Magnetization steps of spins 3/2 on a ring of 8 with third-neighbour bonds

All 8 sites have spin s = 3/2. H = Σ J Sᵢ·Sⱼ over 16 bonds:
J = 2 on 1–2, 1–8, 2–3, 3–4, 4–5, 5–6, 6–7, 7–8
J = 1 on 1–4, 1–6, 2–5, 2–7, 3–6, 3–8, 4–7, 5–8
Bound the lowest energy E(S) of each total spin. With M the total Sᶻ, which M are provably the ground state's in H − hM?

Bounds on E(S) are rounded outwards (lower ones down, upper ones up). Gaps, steps and percentages come from the printed numbers.

The polarized state has E(12) = 8×4.5 + 8×2.25 = 54. A magnon Σ uᵢS⁻ᵢ lowers this by ε if εuᵢ = Σⱼ J sⱼ(uᵢ − uⱼ). Here Σⱼ J sⱼ is 9 on every site, which leads to ε(ε − 9)²(ε − 18)(ε² − 18ε + 153/2)² = 0. The largest ε is 18. With each spin split into 2s spins 1/2, magnons are bosons whose hard cores and SᶻSᶻ repulsion (J > 0) only raise the energy, so E(12 − k) ≥ 54 − 18k, and ε is the saturation field. A mode with this ε has u = 1 on {1,3,5,7} and −1 on {2,4,6,8}.

For S = 1, split H − M into solvable pieces and their symmetry images, whose minima add up to a lower bound. S(A) sums the spins on the sites A, and a ⊗ b → c gives the sizes of two spins and of their sum. M′ is a piece's own M:
  0.5 S₁·S(2,8) is least at 3/2 ⊗ 3 → 3/2: 0.5×(−6) = −3 [8 images]
  S(1,3,5,7)·S(2,4,6,8) − M′ is least at 6 ⊗ 6 → 0: −42 − 1×0 = −42
Bonds in several pieces get their full J: 1 + 2×0.5 = 2 on 1–2 (and bonds equivalent by symmetry). The pieces' fields total 1 on every site. The sum is −8×3 − 42 = −66, so at M = S, E(S) ≥ −66 + S.

A moment bound minimizes ⟨H⟩ requiring only ⟨O†O⟩ ≥ 0 for spin polynomials O of a given degree (at degree 3, scalars and vectors on connected sites), and that S² acts as S(S+1) in the moments used. From degree 2 it also uses two facts about a sector's lowest state: ⟨[H, Sᵢ·Sⱼ×Sₖ]⟩ = 0, and ⟨[O, [H, O]]⟩ ≥ 0 for O = Σ c Sᵢ·Sⱼ. At S = 1 the sizes are 4 (<0.1 s), 42 (0.1 s) and 280 (0.8 s) moments. Certified bounds on E(S), with the pieces retuned for each S:
S | multiplets | magnons ≥ | pieces ≥ | degree 1 ≥ | degree 2 ≥ | degree 3 ≥ | trial ≤
11 | 7 | 36.000 | 36.000 | 8.999 | 35.912 | 35.999 | 36.000
10 | 28 | 18.000 | 19.000 | −7.501 | 19.334 | 19.469 | 19.470
9 | 84 | 0.000 | 3.500 | −22.501 | 4.260 | 4.417 | 4.418
8 | 202 | −18.000 | −11.000 | −36.001 | −9.311 | −9.148 | −9.147
7 | 406 | −36.000 | −23.000 | −48.001 | −21.376 | −21.222 | −21.220
6 | 700 | −54.000 | −34.500 | −58.501 | −31.934 | −31.798 | −31.797
5 | 1044 | −72.000 | −43.500 | −67.501 | −40.986 | −40.872 | −40.871
4 | 1351 | −90.000 | −52.000 | −75.001 | −48.531 | −48.441 | −48.440
3 | 1505 | −108.000 | −58.000 | −81.001 | −54.568 | −54.500 | −54.499
2 | 1400 | −126.000 | −63.000 | −85.501 | −59.096 | −59.047 | −59.046
1 | 1000 | −144.000 | −65.000 | −88.501 | −62.113 | −62.080 | −62.079
0 | 364 | −162.000 | −66.000 | −90.001 | −63.621 | −63.597 | −63.596

Relative to the spectrum's width, about 54 + 63.596 = 117.596, the worst gaps to the trial energies are 84% for magnons (at S = 0), 3.4% for pieces (at S = 2), 23% for degree 1 (at S = 11), 0.14% for degree 2 (at S = 8) and mere rounding for degree 3.

M = S is lowest wherever its trial energy − hS is below the lower bound − hS′ of every other spin S′. That proves these steps below saturation:
  M = 0 between h = 0 and −62.08 + 63.596 = 1.516
  M = 1 between h = −62.079 + 63.597 = 1.518 and −59.047 + 62.079 = 3.032
  M = 2 between h = −59.046 + 62.08 = 3.034 and −54.5 + 59.046 = 4.546
  M = 3 between h = −54.499 + 59.047 = 4.548 and −48.441 + 54.499 = 6.058
  M = 4 between h = −48.44 + 54.5 = 6.06 and −40.872 + 48.44 = 7.568
  M = 5 between h = −40.871 + 48.441 = 7.57 and −31.798 + 40.871 = 9.073
  M = 6 between h = −31.797 + 40.872 = 9.075 and −21.222 + 31.797 = 10.575
  M = 7 between h = −21.22 + 31.798 = 10.578 and −9.148 + 21.22 = 12.072
  M = 8 between h = −9.147 + 21.222 = 12.075 and 4.417 + 9.147 = 13.564
  M = 9 between h = 4.418 + 9.148 = 13.566 and 19.469 − 4.418 = 15.051
  M = 10 between h = 19.47 − 4.417 = 15.053 and 36 − 19.47 = 16.53
  M = 11 between h = 36 − 19.469 = 16.531 and 54 − 36 = 18
The widest of these, at M = 0, spans 8.4% of the saturation field. The graph is bipartite, so Lieb–Mattis gives S = 0 at h = 0 without any numerics.